Moments of a positive wave function for a sextic potential on the line

(a) A particle on the line has H = −d²/dx² + V with V = x⁶ + 4x⁴ − 10x² (ħ²/2m = 1). E₀ is its lowest energy. Enclose E₀ by the method of Handy and Bessis, with no trial state.
(b) E₀ is its lowest energy among odd states. The rest is as in (a).

Bounds are rounded outwards (lower ones down, upper ones up). Gaps and percentages come from the rounded numbers as printed.

(a) The ground state has no node, so work among even states. By symmetry all formulas are written for x > 0.

The lowest eigenfunction ψ is positive, so μₙ = (x²ⁿ e^(−x⁴/4 − x²), ψ) are moments of a positive measure; set μ₀ = 1. Moving H onto the test function gives Eμₙ = (H(x²ⁿ e^(−x⁴/4 − x²)), ψ), which fixes each next moment.

Eμ₀ = 2μ₀ − 11μ₁ gives μ₁ = (2 − E)/11. Now μ₁ ≥ 0, that is E ≤ 2.

Eμ₁ = −2μ₀ + 10μ₁ − 7μ₂ gives μ₂ = (E² − 12E − 2)/77. By Cauchy–Schwarz, μ₀μ₂ − μ₁² ≥ 0, that is 2E² − 52E − 25 ≥ 0. Its real zeros are near −0.472 and 26.5. It is negative on [−0.4, 2], so E₀ < −0.4.

Eμ₂ = −12μ₁ + 18μ₂ − 3μ₃ gives μ₃ = (−E³ + 30E² − 130E − 204)/231. By Cauchy–Schwarz, μ₁μ₃ − μ₂² ≥ 0, that is 2E⁴ − 76E³ + 455E² − 268E − 1434 ≥ 0. Its real zeros are near −1.37528, 3.05, 5.55 and 30.8. It is negative on [−1.375, −0.4], so E₀ < −1.375.

Eμ₃ = −30μ₂ + 26μ₃ + μ₄ gives μ₄ = (−E⁴ + 56E³ − 820E² + 2096E + 5124)/231. By Cauchy–Schwarz, μ₂μ₄ − μ₃² ≥ 0, that is −2E⁶ + 132E⁵ − 2815E⁴ + 21432E³ − 29912E² − 125040E − 36180 ≥ 0. Its real zeros are near −1.475939, −0.320, 5.68, 11.0, 19.3 and 31.8. It is negative for E ≤ −1.476, so E₀ > −1.476.

Eμ₄ = −56μ₃ + 34μ₄ + 5μ₅ gives μ₅ = (−E⁵ + 90E⁴ − 2780E³ + 31656E² − 73420E − 185640)/1155. It must be positive. Its real zeros are near −1.470265, 5.72 and 19.5. It is negative on [−1.4702, −1.375], so E₀ < −1.4702.

So −1.4760 ≤ E₀ ≤ −1.4702, a gap of 0.16% of the zero-point energy (3.56). Numerically (uncertified) E₀ ≈ −1.47324. On the same scale the lower bound misses it by 0.078%, and the upper bounds 2.0000, −0.4000, −1.3750 and −1.4702 by 98%, 30%, 2.8% and 0.085%.

(b) Writing ψ = xf(|x|) makes f a radial function in 3 dimensions, with ∇²f = f″ + 2f′/x and weight x². Below, x stands for |x|.

The lowest eigenfunction f is positive, so μₙ = (x²ⁿ e^(−x⁴/4 − x²), f) are moments of a positive measure; set μ₀ = 1. Moving H onto the test function gives Eμₙ = (H(x²ⁿ e^(−x⁴/4 − x²)), f), which fixes each next moment.

Eμ₀ = 6μ₀ − 9μ₁ gives μ₁ = (6 − E)/9. Now μ₁ ≥ 0, that is E ≤ 6.

Eμ₁ = −6μ₀ + 14μ₁ − 5μ₂ gives μ₂ = (E² − 20E + 30)/45. By Cauchy–Schwarz, μ₀μ₂ − μ₁² ≥ 0, that is 2E² − 60E + 45 ≥ 0. Its real zeros are near 0.7698 and 29.2. It is negative on [0.77, 6], so E₀ < 0.77.

Eμ₂ = −20μ₁ + 22μ₂ − μ₃ gives μ₃ = (−E³ + 42E² − 370E + 60)/45. By Cauchy–Schwarz, μ₁μ₃ − μ₂² ≥ 0, that is 2E⁴ − 100E³ + 1325E² − 5100E + 450 ≥ 0. Its real zeros are near 0.09034, 6.88, 11.5 and 31.6. It is negative on [0.091, 0.77], so E₀ < 0.091.

Eμ₃ = −42μ₂ + 30μ₃ + 3μ₄ gives μ₄ = (−E⁴ + 72E³ − 1588E² + 10320E − 540)/135. By Cauchy–Schwarz, μ₂μ₄ − μ₃² ≥ 0, that is −2E⁶ + 172E⁵ − 5285E⁴ + 68920E³ − 340200E² + 226800E − 13500 ≥ 0. Its real zeros are near 0.065964, 0.706, 11.7, 14.1, 27.6 and 31.8. It is negative for E ≤ 0.0659, so E₀ > 0.0659.

Eμ₄ = −72μ₃ + 38μ₄ + 7μ₅ gives μ₅ = (−E⁵ + 110E⁴ − 4540E³ + 79736E² − 472620E + 33480)/945. It must be positive. Its real zeros are near 0.071703, 11.8 and 28.5. It is negative on [0.0718, 0.091], so E₀ < 0.0718.

So 0.0659 ≤ E₀ ≤ 0.0718, a gap of 0.12% of the height above the bottom of the well (5.10). Numerically (uncertified) E₀ ≈ 0.06785. On the same scale the lower bound misses it by 0.038%, and the upper bounds 6.0000, 0.7700, 0.0910 and 0.0718 by 116%, 14%, 0.45% and 0.077%.